Two-dimensional H in a cavity of radius 8 and in an electric field of 0.04, odd in x: a lower bound from the local energy, built term by term

An electron moves in the xz plane at distance r from a nucleus of charge 1 fixed at the origin. An electric field of 0.04 is parallel to z. A hard wall confines it to r ≤ 8. E is the lowest level that is odd in x. In atomic units
  H = −∇²/2 + V, with V = z/25 − 1/r.
A large variational calculation gives E ≈ −0.240718 (computed). The task is to prove a lower bound without a basis set.

The configurations are |z| ≤ r with r ≤ 8. The lowest state is unique and has no nodes beyond those that its symmetry forces, so it is χ times a function of r and z, where χ = x. As ∇²χ = 0, ∇²(χf) = χΔf, where Δf = ∇²f + 2∇χ·∇f/χ. Then
  |∇r|² = 1, |∇z|² = 1, ∇r·∇z = z/r, Δr = 3/r, Δz = 0.

The local energy of φ = χ exp(−S) is
  W = Hφ/φ = V + ΔS/2 − |∇S|²/2.
For any state ψ of this form, integration by parts gives ⟨ψ|H − W|ψ⟩ = ∫|∇ψ − ψ∇φ/φ|²/2 ≥ 0, so E ≥ inf W (Barta's inequality). Here S must be finite inside the region. It may have cusps, but no kink across a line, which would add a delta function to W. W is concave in the coefficients of S, so optimizing them is a convex problem with one constraint for each configuration, and only a few constraints are active. Adding a multiple of f to S changes W at the rate Δf/2 − ∇S·∇f. It can raise the best bound by at most its coefficient times the sum of these rates, weighted by the active constraints' Lagrange multipliers. Limits are for ε → 0⁺. Where W diverges, the constraint is that its leading coefficient is not negative, and the rates are those of that coefficient. The rates use the printed coefficients. Multipliers and optimized values are only computed. The multipliers add up to 1, apart from those where W diverges, and negligible ones are left out. “Proved” means that W ≥ the bound, with its denominators cleared, was verified rigorously for all configurations by Bernstein subdivision. Proved bounds are rounded down, and the gaps and their percentages come from the bounds and E as printed.

Start with S = αr + βz + γ ln(8 − r), for which
  W = (3α − 2)/(2r) − β²/2 + z/25 − 3γ/(2r(8 − r)) − γ/(2(8 − r)²) − (α − γ/(8 − r))²/2 − βz(α − γ/(8 − r))/r.
With γ = −0.4, β = 0.23 and α = 0.64, E ≥ −0.346 is proved, which leaves a gap of 0.11 to the computed E.
At the optimum, the active constraints are:
  (1) r = 6.6, z = −6.6 (along −z): multiplier 0.58
  (2) r = 0.97, z = 0.97 (along +z): multiplier 0.42
Constraint (1) lies on z = −r, where
  W = (3α − 2)/(2r) − r/25 − 3γ/(2r(8 − r)) − γ/(2(8 − r)²) − (α − β − γ/(8 − r))²/2.

Each new term comes from a scan of simple ones, with constants sized from the variational wave function. Every candidate in turn is added, with all the coefficients roughly optimized, and one is picked by how much of the gap it closes, with a penalty for a long Δf. The other candidates shown are sampled afterwards, favouring those that gain, but leaving out any that beat it or nearly tie. Pairs of the candidates shown are tried too, though some may be skipped. A pair is kept only if it looks clearly better than those tried that include the term picked and have no tiny coefficient. The search also tries dropping a term that it added earlier, or changing any constant in it. These tries are reported only when they are adopted.

Round 1. About 40 candidates are tried for a term δf, including these:
  f = z²/r, Δf = 2/r − 5z²/r³.
  f = z²/(1 + r)², Δf = 2/(1 + r)² − 14z²/(r(1 + r)³) + 6z²/(1 + r)⁴.
  f = z²/(30 + r²), Δf = 2/(30 + r²) − 16z²/(30 + r²)² + 8r²z²/(30 + r²)³.
  f = z/(10 + r), Δf = 2z/(10 + r)³ − 5z/(r(10 + r)²).
  f = rz, Δf = 5z/r.
  f = 1/(5 + r + z), Δf = −3/(r(5 + r + z)²) + 4/(5 + r + z)³ + 4z/(r(5 + r + z)³).
  f = 1/(10 + r − z), Δf = −3/(r(10 + r − z)²) + 4/(10 + r − z)³ − 4z/(r(10 + r − z)³).
With all the coefficients optimized again:
  f | rates at (1), (2) | weighted sum | best δ | bound
  z²/r | −0.92, −2.5 | −1.6 | −0.034 | −0.308
  z²/(1 + r)² | −0.070, −0.68 | −0.33 | −0.16 | −0.308
  z²/(30 + r²) | −0.083, −0.032 | −0.062 | −0.87 | −0.318
  z/(10 + r) | 0.033, −0.097 | −0.022 | −2.9 | −0.299
  rz | 6.7, 0.70 | 4.2 | 0.014 | −0.308
  1/(5 + r + z) | −0.0091, 0.018 | 0.0023 | 0.88 | −0.341
  1/(10 + r − z) | 0.0025, −0.015 | −0.0049 | −27 | −0.257
Keep 1/(10 + r − z), so that S = αr + βz + γ ln(8 − r) + δ/(10 + r − z).
With δ = −26, γ = −0.63, β = 0.345 and α = 0.38, E ≥ −0.2582 is proved, which leaves a gap of 0.017.
At the optimum, the active constraints are:
  (1) r = 1.78, z = −0.05 (at 92° to +z): multiplier 0.64
  (2) r = 5.7, z = −5.7 (along −z): multiplier 0.31
  (3) r = 7.1, z = 3.6 (at 60° to +z): multiplier 0.05

Round 2. About 40 candidates are tried for a term ηf, including these:
  f = 1/(5 + r − z), Δf = −3/(r(5 + r − z)²) + 4/(5 + r − z)³ − 4z/(r(5 + r − z)³).
  f = z²/r.
  f = z²/(5 + r²), Δf = 2/(5 + r²) − 16z²/(5 + r²)² + 8r²z²/(5 + r²)³.
  f = rz², Δf = 2r + 7z²/r.
With all the coefficients optimized again:
  f | rates at (1), (2), (3) | weighted sum | best η | bound
  1/(5 + r − z) | −0.00042, 0.0031, 0.0056 | 0.00097 | 5.6 | −0.2526
  z²/r | 0.57, −0.69, −0.44 | 0.13 | 0.0083 | −0.2565
  z²/(5 + r²) | 0.12, −0.095, −0.028 | 0.046 | 0.062 | −0.2550
  rz² | 1.8, −16, −46 | −6.1 | −0.00020 | −0.2567
Keep 1/(5 + r − z), so that S = αr + βz + γ ln(8 − r) + δ/(10 + r − z) + η/(5 + r − z).
With η = 6, δ = −52, γ = −0.65, β = 0.396 and α = 0.314, E ≥ −0.2528 is proved, which leaves a gap of 0.012.
At the optimum, the active constraints are:
  (1) r = 1.9, z = −0.35 (at 101° to +z): multiplier 0.51
  (2) r = 5.4, z = −3.7 (at 133° to +z): multiplier 0.42
  (3) r = 7.1, z = 3.4 (at 61° to +z): multiplier 0.04
  (4) r = 0.6, z = 0.6 (along +z): multiplier 0.03
Constraint (4) lies on z = r, where
  W = (300α − 3δ − 12η − 200)/(200r) + r/25 − 3γ/(2r(8 − r)) − γ/(2(8 − r)²) − (α + β − γ/(8 − r))²/2.

Round 3. About 40 candidates are tried for a term ζf, including these:
  f = 1/(5 + r + z).
  f = z²/(5 + r²).
  f = rz².
  f = r³z, Δf = 21rz.
With all the coefficients optimized again:
  f | rates at (1), (2), (3), (4) | weighted sum | best ζ | bound
  1/(5 + r + z) | 0.0029, 0.0026, 0.0087, −0.0067 | 0.0027 | 0.18 | −0.2523
  z²/(5 + r²) | 0.11, −0.0024, −0.024, −0.077 | 0.052 | 0.036 | −0.2517
  rz² | 2.1, 0.49, −41, 1.8 | −0.31 | no gain (meaning under about 1% of what is left to gain)
  r³z | −4.9, −25, −710, 3.1 | −41 | −0.000031 | −0.2520
Keep z²/(5 + r²), so that S = αr + βz + γ ln(8 − r) + δ/(10 + r − z) + η/(5 + r − z) + ζz²/(5 + r²).
With ζ = 0.04, η = 5, δ = −49, γ = −0.63, β = 0.407 and α = 0.316, E ≥ −0.2523 is proved, which leaves a gap of 0.012.
At the optimum, the active constraints are:
  (1) r = 2.01, z = −0.35 (at 100° to +z): multiplier 0.5
  (2) r = 5.2, z = −5.2 (along −z): multiplier 0.38
  (3) r = 7.1, z = 3.6 (at 60° to +z): multiplier 0.07
  (4) r = 1.08, z = 1.08 (along +z): multiplier 0.05

Round 4. About 40 candidates are tried for a term κf, including these:
  f = r³, Δf = 15r.
  f = z²/(1 + r), Δf = 2/(1 + r) − 7z²/(r(1 + r)²) + 2z²/(1 + r)³.
  f = r³z.
  f = rz.
  f = 1/(2 + r − z), Δf = −3/(r(2 + r − z)²) + 4/(2 + r − z)³ − 4z/(r(2 + r − z)³).
  f = z³, Δf = 6z.
  f = r²z, Δf = 12z.
With all the coefficients optimized again:
  f | rates at (1), (2), (3), (4) | weighted sum | best κ | bound
  r³ | 7.57, 12.3, −147, 5.21 | −1.6 | no gain
  z²/(1 + r) | 0.34, −0.52, −0.42, −0.90 | −0.10 | −0.019 | −0.2502
  r³z | −5.3, −99, −750, 8.1 | −92 | −0.000040 | −0.2492
  rz | −0.34, 0.93, −9.4, 0.72 | −0.44 | −0.0082 | −0.2502
  1/(2 + r − z) | 0.018, 0.0045, 0.015, −0.35 | −0.0057 | −0.36 | −0.2509
  z³ | −1.1, 11, −21, 0.35 | 2.2 | 0.00013 | −0.2515
  r²z | −1.5, −4.5, −88, 3.6 | −8.4 | −0.00040 | −0.2495
Keep r³z, so that S = αr + βz + γ ln(8 − r) + δ/(10 + r − z) + η/(5 + r − z) + ζz²/(5 + r²) + κr³z.
With κ = −0.00004, ζ = 0.05, η = 4, δ = −44, γ = −0.68, β = 0.391 and α = 0.323, E ≥ −0.2496 is proved, which leaves a gap of 0.0089.

In all, S = 0.323r + 0.391z − 0.68 ln(8 − r) − 44/(10 + r − z) + 4/(5 + r − z) + 0.05z²/(5 + r²) − 0.00004r³z
gives E ≥ −0.2496. The gap is 8.4% of the first one. Optimized, all the terms give −0.2492, and leaving out one that was added earlier would give:
  without 1/(10 + r − z): −0.261
  without 1/(5 + r − z): −0.2525
  without z²/(5 + r²): −0.2520